Driven Jaynes–Cummings model: fifth level of a sector

A doublet (σz = ±1, σ₊ = σ₋† = |↑⟩⟨↓|) couples to an untruncated oscillator a. In units of a's quantum,
H = a†a + 2.5σz + 0.4(aσ₊ + a†σ₋) + (σ₊ + σ₋).
Enclose the fifth-lowest eigenvalue E among the states that H connects to |0,↓⟩ (no quanta).

Bounds are rounded outwards (lower ones down, upper ones up). Gaps and percentage errors come from the printed numbers.

aσ₊ annihilates |0,↓⟩, and σ₊ and a†σ₋ alternately generate |0,↓⟩, |0,↑⟩, |1,↓⟩, |1,↑⟩, |2,↓⟩, …. In this chain d(n) = ⟨n|H|n⟩ and β(n) = ⟨n−1|H|n⟩², counting sites from 0.
|j,↓⟩: d(2j) = j − 2.5, β(2j) = 0.16j.
|j,↑⟩: d(2j+1) = j + 2.5, β(2j+1) = 1.
Thus d = −2.5, 2.5, −1.5, 3.5, −0.5, 4.5, 0.5, 5.5, … and β = 0, 1, 0.16, 1, 0.32, 1, 0.48, 1, ….

For any weight q > 0, a link can lower the energy by at most qψ(n)² + (β/q)ψ(n−1)², by a completed square. So H ≥ diag R, with R(n) = d(n) − q(n) − β(n+1)/q(n+1) and q(0) = 0. For the tail, q(2j) = 0.2j and q(2j+1) = 4 give
R(2j) = j − 2.5 − 0.2j − 0.25 = 0.8j − 2.75,
R(2j+1) = j + 2.5 − 4 − 0.8 = j − 2.3.
Beyond site 12, R(n) ≥ R(14) = 2.85 ≥ x = 1.169, so there the pivots of H − x, eliminated inwards by p(n) = d(n) − x − β(n+1)/p(n+1), are at least q(n). From q(13) = 4, rounding down:
p(12): 2.331 − 1/4 → 2.081
p(11): 6.331 − 0.96/2.081 → 5.869
p(10): 1.331 − 1/5.869 → 1.16
p(9): 5.331 − 0.8/1.16 → 4.641
p(8): 0.331 − 1/4.641 → 0.115
p(7): 4.331 − 0.64/0.115 → −1.235
p(6): −0.669 + 1/1.235 → 0.14
p(5): 3.331 − 0.48/0.14 → −0.098
p(4): −1.669 + 1/0.098 → 8.535
p(3): 2.331 − 0.32/8.535 → 2.293
p(2): −2.669 − 1/2.293 → −3.106
p(1): 1.331 + 0.16/3.106 → 1.382
p(0): −3.669 − 1/1.382 → −4.393
With four negative pivots, Sylvester's law of inertia allows at most four levels below x, so E ≥ 1.169.

Cutting the chain after site 12 can only raise each level (Ritz). At x = 1.171, rounding up:
p(12): 2.329 → 2.329
p(11): 6.329 − 0.96/2.329 → 5.917
p(10): 1.329 − 1/5.917 → 1.16
p(9): 5.329 − 0.8/1.16 → 4.64
p(8): 0.329 − 1/4.64 → 0.114
p(7): 4.329 − 0.64/0.114 → −1.285
p(6): −0.671 + 1/1.285 → 0.108
p(5): 3.329 − 0.48/0.108 → −1.115
p(4): −1.671 + 1/1.115 → −0.774
p(3): 2.329 + 0.32/0.774 → 2.743
p(2): −2.671 − 1/2.743 → −3.035
p(1): 1.329 + 0.16/3.035 → 1.382
p(0): −3.671 − 1/1.382 → −4.394
Five are negative, so E < 1.171.

Likewise, with more digits and enough sites to converge, for levels 1 to 6:
level | uncoupled | lower | upper
1 | −2.5 | −2.6983 | −2.6982
2 | −1.5 | −1.7318 | −1.7317
3 | −0.5 | −0.7648 | −0.7647
4 | 0.5 | 0.2024 | 0.2025
5 | 1.5 | 1.1700 | 1.1701
6 | 2.5 | 2.1379 | 2.1380
Levels 1 and 2 stay at least 0.966 apart.

Levels 4 to 6 have the mean spacing D ≈ 0.968. Each row is a separate certificate, whose pivots keep more digits than the worked ones.
last site kept | lower (pivots) | upper (chain cut there) | gap/D | time
4 | −0.35 (tail) | 3.78 | 4.3 | 3 ms
5 | −0.35 (tail) | 3.76 | 4.2 | 3 ms
7 | 0.45 (tail) | 2.73 | 2.4 | 3 ms
9 | 1.165 | 1.196 | 0.032 | 3 ms
12 | 1.170004 | 1.170040 | 3.7e-5 | 3 ms
14 | 1.170020177 | 1.170020257 | 8.3e-8 | 5 ms
(tail): set by the least R further out.

The uncertified eigenvector's largest weights are 88.5% on |4,↓⟩, 4.1% on |4,↑⟩ and 2.9% on |3,↓⟩, with ⟨a†a⟩ ≈ 3.98 and ⟨σz⟩ ≈ −0.878. Second-order perturbation theory about site 8 gives 1.5 − 0.64/4 − 1/5 ≈ 1.140, which is too low by 3.1% of D.